Sharing the kinetic energy among the terms of the potential −0.5/√r + √r + r + r⁴

In the continuum in three dimensions, H = −∇² + V(r) (ħ = 1, mass ½), with V(r) = −0.5/√r + √r + r + r⁴. Bound the lowest level E for ℓ = 0, ℓ = 2 and ℓ = 4 by splitting H into four one-term problems. Errors, in brackets, are relative to the kinetic energy.

Bounds are rounded outwards (lower ones down, upper ones up), and the scaled levels ε are rounded down. Errors come from the printed numbers.

Give each term a share x of T = −∇². The lowest level of a sum is at least the sum of the lowest levels, which by scaling are 0.5^(4/3) ε/x^(1/3) for −0.5/√r, x^(1/5) ε for √r, x^(1/3) ε for r and x^(2/3) ε for r⁴. Each ε is the level for coefficients of unit size. It depends on λ, where the centrifugal term is (λ² − ¼)/r². Validated node counts bound ε from below. The best shares make ⟨T⟩ equal in the pieces' own ground states. Next, λ²/r² can have its own shares y, so that a piece's kinetic part is proportional to x(−d²/dr² − 1/(4r²)) + yλ²/r², and its own λ is λ√(y/x). The best y make the pieces agree on ⟨1/r²⟩ too. Moments are uncertified, as is a piece's slack, which is its energy in the true state minus its lowest level. Errors are measured from the middle of the true level's interval.

For ℓ = 0, λ = 0.5, and the true level has 4.97393 < E < 4.97394, ⟨T⟩ ≈ 2.83 and ⟨1/r²⟩ ≈ 3.65. With ε = −0.438042, 1.83339, 2.3381 and 3.79967, equal shares give −0.276 + 1.389 + 1.473 + 1.508, or E ≥ 4.09 (31%), and ⟨T⟩ ≈ 0.368, 1.11, 1.96 and 4.02. Shares 0.0542, 0.078, 0.145 and 0.7228 give −0.45935 + 1.10071 + 1.22834 + 3.06026, or E ≥ 4.929 (1.6%), with ⟨T⟩ ≈ 2.83, 2.82, 2.82 and 2.82, and ⟨1/r²⟩ ≈ 5.01, 4.29, 4.08 and 3.41. With both kinds of share:
term | x | y | own λ | ε | level | ⟨1/r²⟩ | share of slack
−0.5/√r | 0.034 | 0.0936 | 0.82960 | −0.369138 | −0.4522 | 3.68 | 31%
√r | 0.065 | 0.106 | 0.63851 | 1.90841 | 1.1047 | 3.67 | 23%
r | 0.13 | 0.178 | 0.58507 | 2.43287 | 1.2324 | 3.67 | 27%
r⁴ | 0.771 | 0.6224 | 0.44924 | 3.64519 | 3.0649 | 3.68 | 19%
This sums to E ≥ 4.949 (0.88%), so y removes 45% of the error. The radial function exp(−½(r/b)²) has ⟨H⟩ ≈ 1.5/b² − 0.511383/√b + 1.03705√b + 1.12838b + 3.75b⁴. At b = 0.725 that is 2.8537 − 0.6006 + 0.8830 + 0.8181 + 1.0361, so E ≤ 4.991 (0.60%). The radial function exp(−½(r/b)^2.2) has ⟨H⟩ ≈ 1.7516297/b² − 0.5268702/√b + 1.0029972√b + 1.0522322b + 2.6751343b⁴. At b = 0.786 that is 2.835288 − 0.594282 + 0.889224 + 0.827055 + 1.021024, so E ≤ 4.9784 (0.16%).

For ℓ = 2, λ = 2.5, and the true level has 12.74452 < E < 12.74453, ⟨T⟩ ≈ 7.58 and ⟨1/r²⟩ ≈ 0.833. With ε = −0.221506, 2.65756, 4.24818 and 10.8424, equal shares give −0.140 + 2.014 + 2.676 + 4.303, or E ≥ 8.85 (51%), and ⟨T⟩ ≈ 0.186, 1.61, 3.57 and 11.5. Shares 0.0155, 0.0361, 0.0808 and 0.8676 give −0.3526 + 1.3677 + 1.8366 + 9.8629, or E ≥ 12.714 (0.40%), with ⟨T⟩ ≈ 7.58, 7.58, 7.58 and 7.58, and ⟨1/r²⟩ ≈ 0.973, 0.918, 0.898 and 0.821. With both kinds of share:
term | x | y | own λ | ε | level | ⟨1/r²⟩
−0.5/√r | 0.0057 | 0.0196 | 4.6359 | −0.156414 | −0.34749 | 0.835
√r | 0.021 | 0.0432 | 3.5857 | 2.97787 | 1.37515 | 0.833
r | 0.055 | 0.0933 | 3.2561 | 4.86132 | 1.84874 | 0.833
r⁴ | 0.9183 | 0.8439 | 2.3966 | 10.4391 | 9.86248 | 0.833
This sums to E ≥ 12.7388 (0.076%), so y removes 81% of the error. The radial function r² exp(−½(r/b)^2.3) has ⟨H⟩ ≈ 4.760358/b² − 0.411473/√b + 1.237679√b + 1.55804b + 8.35043b⁴. At b = 0.792 that is 7.58908 − 0.46236 + 1.10146 + 1.23397 + 3.28556, so E ≤ 12.7478 (0.043%).

For ℓ = 4, λ = 4.5, and the true level has 21.59973 < E < 21.59974, ⟨T⟩ ≈ 13.3 and ⟨1/r²⟩ ≈ 0.520. With ε = −0.159171, 3.21233, 5.79442 and 19.3012, equal shares give −0.10 + 2.43 + 3.65 + 7.66, or E ≥ 13.6 (60%), and ⟨T⟩ ≈ 0.134, 1.95, 4.87 and 20.4. Shares 0.00795, 0.0227, 0.0556 and 0.91375 give −0.3165 + 1.5067 + 2.2116 + 18.1748, or E ≥ 21.576 (0.18%), with ⟨T⟩ ≈ 13.3, 13.3, 13.3 and 13.3, and ⟨1/r²⟩ ≈ 0.576, 0.557, 0.549 and 0.517. With both kinds of share:
term | x | y | own λ | ε | level | ⟨1/r²⟩
−0.5/√r | 0.0025 | 0.00926 | 8.6606 | −0.107037 | −0.31298 | 0.520
√r | 0.012 | 0.0257 | 6.5855 | 3.66861 | 1.51474 | 0.519
r | 0.034 | 0.0616 | 6.0571 | 6.86624 | 2.22440 | 0.520
r⁴ | 0.9515 | 0.90344 | 4.3849 | 18.7833 | 18.17096 | 0.520
This sums to E ≥ 21.5971 (0.020%), so y removes 89% of the error. The radial function r⁴ exp(−½(r/b)^2.4) has ⟨H⟩ ≈ 8.680035/b² − 0.37479/√b + 1.348272√b + 1.83624b + 14.14372b⁴. At b = 0.809 that is 13.26247 − 0.41669 + 1.21270 + 1.48552 + 6.05840, so E ≤ 21.6024 (0.020%).